A quantum dot of 19 unit cubes in three layers

Layer 1:
A B ·
C D E
F G ·

Layer 2:
· · ·
H I J
K L ·

Layer 3:
· M N
O P Q
R S ·

Layers are stacked along z, with x to the right and y up the page. Bound the lowest eigenvalue λ of the continuum −∇² in the union of A to S, with ψ = 0 on its surface. How is the kinetic energy shared between the directions?

Bounds, including the ranges in percent, are rounded outwards (lower ones down, upper ones up). Gaps and those ranges come from the printed bounds.

Enlarging the dot lowers λ, so the enclosing 3×3×3 box gives λ ≥ π²(1/9 + 1/9 + 1/9) ≥ 3.289. The ball of the same volume 19, with a radius just under 1.6554, lies lower too (Faber–Krahn), so λ ≥ π²/1.6554² ≥ 3.601. Along a wall-to-wall chord of length ℓ, the kinetic energy is at least π²/ℓ² per unit probability. Summed over the axis-parallel chords through a point, 1/ℓ² is 1/9 + 1/9 + 1/9 = 1/3 in C, D and P; 1/9 + 1/9 + 1/4 = 17/36 in F, G, H, I, O, Q and S; 1/9 + 1/4 + 1/4 = 11/18 in K, L and R; 1/9 + 1/9 + 1 = 11/9 in E and J; 1/9 + 1/4 + 1 = 49/36 in A, B and M; 1/4 + 1/4 + 1 = 3/2 in N. So λ ≥ π²/3 ≥ 3.289.

A plane section, which costs at least its own lowest level (certified separately), can replace two of the chords. Each cube then pays for its section and for the chord normal to it.

normal | sections and their lower bounds | a cheapest cube | λ ≥
x | BDGILMPS 3.40; ACFHKOR 3.47; EJNQ 9.35 | D: 3.40 + π²/9 | 4.49
y | CDEHIJOPQ 2.19; FGKLRS 3.56; AB, MN 12.33 | C: 2.19 + π²/9 | 3.28
z | ABCDEFG 3.26; MNOPQRS 3.68; HIJKL 4.69 | C: 3.26 + π²/9 | 4.35

The inscribed 2×2×3 box CDFGHIKLOPRS gives λ ≤ 11π²/18 ≤ 6.032. A better trial state mixes the normalized ground states of four boxes, each extended by zero: u₁ on CDFGHIKLOPRS (2×2×3, level 6.032), u₂ on CDEHIJOPQ (3×1×3, level 12.07), u₃ on ABCDFG (2×3×1, level 13.44) and u₄ on MNPQ (2×2×1, level 14.81). Where they overlap, (∫uᵢuⱼ, ∫∇uᵢ·∇uⱼ) is (0.486, 2.27) for u₁u₂; (0.290, 1.36) for u₁u₃; (0.0362, −0.139) for u₁u₄; (0.207, 0.684) for u₂u₃; (0.174, 0.812) for u₂u₄. These are rounded to the safe side, and ψ = 20u₁ + 2u₂ + u₃ + u₄ has ∫ψ² ≥ 459.452 and ∫|∇ψ|² ≤ 2725.754, so λ ≤ 5.933.

Hersch's method gives each shared face its own number p, and adds p∫ψ² over that face to the energy on one side and −p∫ψ² on the other, which changes nothing in total. Each cube then separates into intervals with these Robin coefficients at their ends (∞ at walls), and λ is at least the lowest cube's level. The table gives each interval's two coefficients and its ground state, with rounded constants and coordinates measured within the cube, and adds up the exact levels, each rounded down.

cube | x ends: ground state | y | z | level ≥
A | (∞, −0.4): sin(1.26x) | (−2.5, ∞): sinh(2.46(1−y)) | (∞, ∞): sin(πz) | 1.59 − 6.08 + 9.86 = 5.37
B | (0.4, ∞): sin(1.79(1−x)) | (−2.7, ∞): sinh(2.67(1−y)) | (∞, ∞): sin(πz) | 3.20 − 7.16 + 9.86 = 5.90
C | (∞, −0.2): sin(1.43x) | (0, 2.5): cos(1.14y) | (∞, −0.2): sin(1.43z) | 2.05 + 1.30 + 2.05 = 5.40
D | (0.2, 2.5): sin(1.26(1−x) + 0.47) | (0.5, 2.7): sin(1.42(1−y) + 0.49) | (∞, −0.3): sin(1.35z) | 1.58 + 2.02 + 1.82 = 5.42
E | (−2.5, ∞): sinh(2.46(1−x)) | (∞, ∞): sin(πy) | (∞, −0.4): sin(1.26z) | −6.08 + 9.86 + 1.59 = 5.37
F | (∞, −0.3): sin(1.35x) | (∞, 0): sin(πy/2) | (∞, −0.6): sin(1.05z) | 1.82 + 2.46 + 1.10 = 5.38
G | (0.3, ∞): sin(1.74(1−x)) | (∞, −0.5): sin(1.17y) | (∞, −0.6): sin(1.05z) | 3.03 + 1.35 + 1.10 = 5.48
H | (∞, −0.2): sin(1.43x) | (0.1, ∞): sin(1.63(1−y)) | (0.2, 0.5): cos(0.802z − 0.24) | 2.05 + 2.66 + 0.64 = 5.35
I | (0.2, 2.2): sin(1.22(1−x) + 0.51) | (0.5, ∞): sin(1.84(1−y)) | (0.3, 0.3): cos(0.756z − 0.38) | 1.49 + 3.37 + 0.57 = 5.43
J | (−2.2, ∞): sinh(2.14(1−x)) | (∞, ∞): sin(πy) | (0.4, −0.2): cos(0.335z − 0.87) | −4.58 + 9.86 + 0.11 = 5.39
K | (∞, −0.2): sin(1.43x) | (∞, −0.1): sin(1.50y) | (0.6, 0.6): cos(1.04z − 0.52) | 2.05 + 2.26 + 1.08 = 5.39
L | (0.2, ∞): sin(1.69(1−x)) | (∞, −0.5): sin(1.17y) | (0.6, 0.7): cos(1.08z − 0.51) | 2.85 + 1.35 + 1.16 = 5.36
M | (∞, 0.9): sin(1.99x) | (−2.9, ∞): sinh(2.88(1−y)) | (∞, ∞): sin(πz) | 3.97 − 8.31 + 9.86 = 5.52
N | (−0.9, ∞): sin(0.542(1−x)) | (−2.2, ∞): sinh(2.14(1−y)) | (∞, ∞): sin(πz) | 0.29 − 4.58 + 9.86 = 5.57
O | (∞, −0.4): sin(1.26x) | (0, ∞): cos(πy/2) | (−0.5, ∞): sin(1.17(1−z)) | 1.59 + 2.46 + 1.35 = 5.40
P | (0.4, 1.8): cos(1.26x − 0.31) | (0.4, 2.9): sin(1.40(1−y) + 0.45) | (−0.3, ∞): sin(1.35(1−z)) | 1.59 + 1.95 + 1.82 = 5.36
Q | (−1.8, ∞): sinh(1.68(1−x)) | (∞, 2.2): sin(2.33y) | (0.2, ∞): sin(1.69(1−z)) | −2.82 + 5.41 + 2.85 = 5.44
R | (∞, −0.3): sin(1.35x) | (∞, 0): sin(πy/2) | (−0.6, ∞): sin(1.05(1−z)) | 1.82 + 2.46 + 1.10 = 5.38
S | (0.3, ∞): sin(1.74(1−x)) | (∞, −0.4): sin(1.26y) | (−0.7, ∞): sin(0.921(1−z)) | 3.03 + 1.59 + 0.84 = 5.46

Hence λ ≥ 5.35, set by H, which beats the planes' 4.49. Subdividing tightens this. Each row below uses the optimal p on its grid for the lower bound, and Rayleigh–Ritz with piecewise triquadratic functions for the upper one. Graded parts grow as 1:3:5 from both ends.

parts per side | numbers p | functions | lower | upper | gap/upper | time
1 | 31 | 67 | 5.41 | 5.76 | 6.1% | 10 ms
2 equal | 352 | 839 | 5.51 | 5.69 | 3.2% | 60 ms
4 equal | 3232 | 8143 | 5.591 | 5.670 | 1.4% | 1.0 s
4 graded | 3232 | 8143 | 5.611 | 5.666 | 0.97% | 0.8 s
6 graded | 11376 | 29207 | 5.634 | 5.663 | 0.51% | 11 s

Let T be the ground state's kinetic energy along one axis. Multiplying that term by t is the same as dividing lengths along the axis by √t, and the new level is at most 5.663 + (t − 1)T.

axis | t | lower | upper | hence
x | 0.64 | 4.866 | 4.906 | T ≤ 2.22
x | 1.44 | 6.476 | 6.552 | T ≥ 1.84
y | 0.64 | 4.713 | 4.763 | T ≤ 2.64
y | 1.44 | 6.642 | 6.707 | T ≥ 2.22
z | 0.64 | 5.170 | 5.229 | T ≤ 1.37
z | 1.44 | 6.121 | 6.173 | T ≥ 1.04

With 5.634 ≤ λ ≤ 5.663, T is 32% to 40% of λ along x (the best trial state has 36.4%), 39% to 47% of λ along y (the best trial state has 42.8%) and 18% to 25% of λ along z (the best trial state has 20.8%).